Is there a gap in a qubit chain with the move 011 ↔ 101?

Each site of an infinite chain has the states |0⟩, |1⟩, and H = Σhᵢ, where hᵢ acts on 3 consecutive sites as P₁ + P₂, with orthogonal projectors on
P₁: |011⟩ − 2|101⟩
P₂: |100⟩
Bound Δ, the infimum of the positive spectrum over all finite defects and domain walls between zero-energy states.

All bounds are rounded outwards (lower ones down, upper ones up). The percentage width comes from the printed bounds, as does the percentage after “at least”, which is rounded down.

The moves conserve the count N(1). Up to period 3, the repeating patterns on which no term acts are 0 and 1.

Upper bounds. H maps a finite defect in such patterns only to other shapes and positions of it, and any positive level among these is at least Δ (z is the Bloch phase per step, tried at ±1). A search of hundreds of defects for low levels gave these examples:
- …000 11001 000… and …000 101001 000… form a closed class, which stays in place. On it 5H = [[11,−2], [−2,14]]. Here the lowest level is 2.
- …111 000… cannot move. On it H = 1.
- …111 0 111… only hops, in steps of 1. On it 5H = 5 − 2z − 2z⁻¹. At z = 1 this is 1/5.
- …000 111… reaches more than 1000 shapes. Keeping 3, 10, 40, 200, 1000 of them, always adding the narrowest neighbour (widths up to 3, 5, 7, 10, 12), and minimizing ⟨H²⟩/⟨H⟩, which ignores zero modes, gives Δ ≤ 0.365, 0.0841, 0.0108, 0.00424, 0.0041305.

On 4 sites, h₁+h₂ splits the strings on which it acts into connected classes:
0011 0101 (and 1 more with this spectrum): [[1,−2], [−2,4]]/5, eigenvalues 0, 1
0100 (and 3 more with this spectrum): 1
0111 1011 1101: [[1,−2,0], [−2,5,−2], [0,−2,4]]/5, eigenvalues 0, 3/5, 7/5

On 5 sites, h₁+h₂+h₃ has these classes:
00011 00101 (and 1 more with this spectrum): [[1,−2], [−2,4]]/5, eigenvalues 0, 1
00100 (and 8 more with this spectrum): 1
00111 01011 01101 10011 10101: [[1,−2,0,0,0], [−2,5,−2,0,0], [0,−2,5,0,−2], [0,0,0,6,−2], [0,0,−2,−2,8]]/5, characteristic polynomial (x − 1)(625x⁴ − 2500x³ + 3025x² − 1050x + 4), eigenvalues 0.00385, 0.591, 1, 1.41, …
01100 10100: [[6,−2], [−2,9]]/5, eigenvalues 1, 2
01110 10110 11010: [[1,−2,0], [−2,5,−2], [0,−2,4]]/5, eigenvalues 0, 3/5, 7/5
01111 10111 11011 11101: [[1,−2,0,0], [−2,5,−2,0], [0,−2,5,−2], [0,0,−2,4]]/5, characteristic polynomial x(x − 1)(25x² − 50x + 17), eigenvalues 0, (5 − 2√2)/5, 1, (5 + 2√2)/5

Lower bounds. Let εₘ be the least nonzero level of m consecutive terms with open ends. Terms more than 2 apart commute, so their products are ≥ 0, and ‖h‖ ≤ 1. Squaring the block and adding its translates, as Knabe did, then gives Δ ≥ (mεₘ − 2²)/(m − 2), which no length below makes positive. More flexibly, a semidefinite program makes Σᵢⱼhᵢhⱼ/(m − |i − j|) − γΣhᵢ/m + Y⊗1 − 1⊗Y ≥ 0 on the block, where Y acts on the excited states of m − 1 terms, within each class of strings that they connect. Over all translates Y cancels and only distant products are missing, so H² ≥ γH and Δ ≥ γ.
m | largest matrix | εₘ ≥ | in the class of | unknowns in Y | γ | seconds
3 | 5 | 0.00385 | 00111 | 9 | fails (≈ −0.91) | 0.03
4 | 9 | 0.00385 | 000111 | 38 | fails (≈ −0.76) | 0.04
5 | 14 | 0.00385 | 0000111 | 127 | 0.00221 | 0.2
6 | 28 | 0.00385 | 00000111 | 405 | 0.00396 | 0.4
7 | 48 | 0.00385 | 000000111 | 1265 | 0.004106 | 2
8 | 90 | 0.00385 | 0000000111 | 4135 | 0.0041210 | 13
9 | 165 | 0.00385 | 00000000111 | – | not run | 0.2

What mattered at m = 7. Each version of that inequality is limited by a worst block state (uncertified), whose products at distance 0, 1, … add up to about the best γ, in units of its energy. With Y = 0 it has ≈0, ≈0, ≈0, 25, 25, 25, 25% of its energy on successive terms (averaged over degenerate states), whereas Y forces equal shares.
version | % of its energy in the leading parts of h | products by distance | γ
Y = 0 | P₁: 92, P₂: 8 | 1.000, −0.026, −1.362, ≈0, ≈0, ≈0, ≈0 | none
no products beyond distance 2 | P₁: 93, P₂: 7 | 1.000, −0.169, −0.890 | none
full | P₁: 92, P₂: 8 | 1.0000, −0.1243, −0.9081, 0.0326, 0.0037, 0.0002, ≈0 | 0.004106

So 0.0041210 ≤ Δ ≤ 0.0041305, a width of 0.23% of the upper bound. The level ε₉ ≤ 0.00386, with ≈0, ≈0, ≈0, ≈0, ≈0, 24, 25, 26, 25% of its energy on successive terms (averaged over its degenerate states), lies at least 6.3% below Δ: the ends put it inside the bulk gap.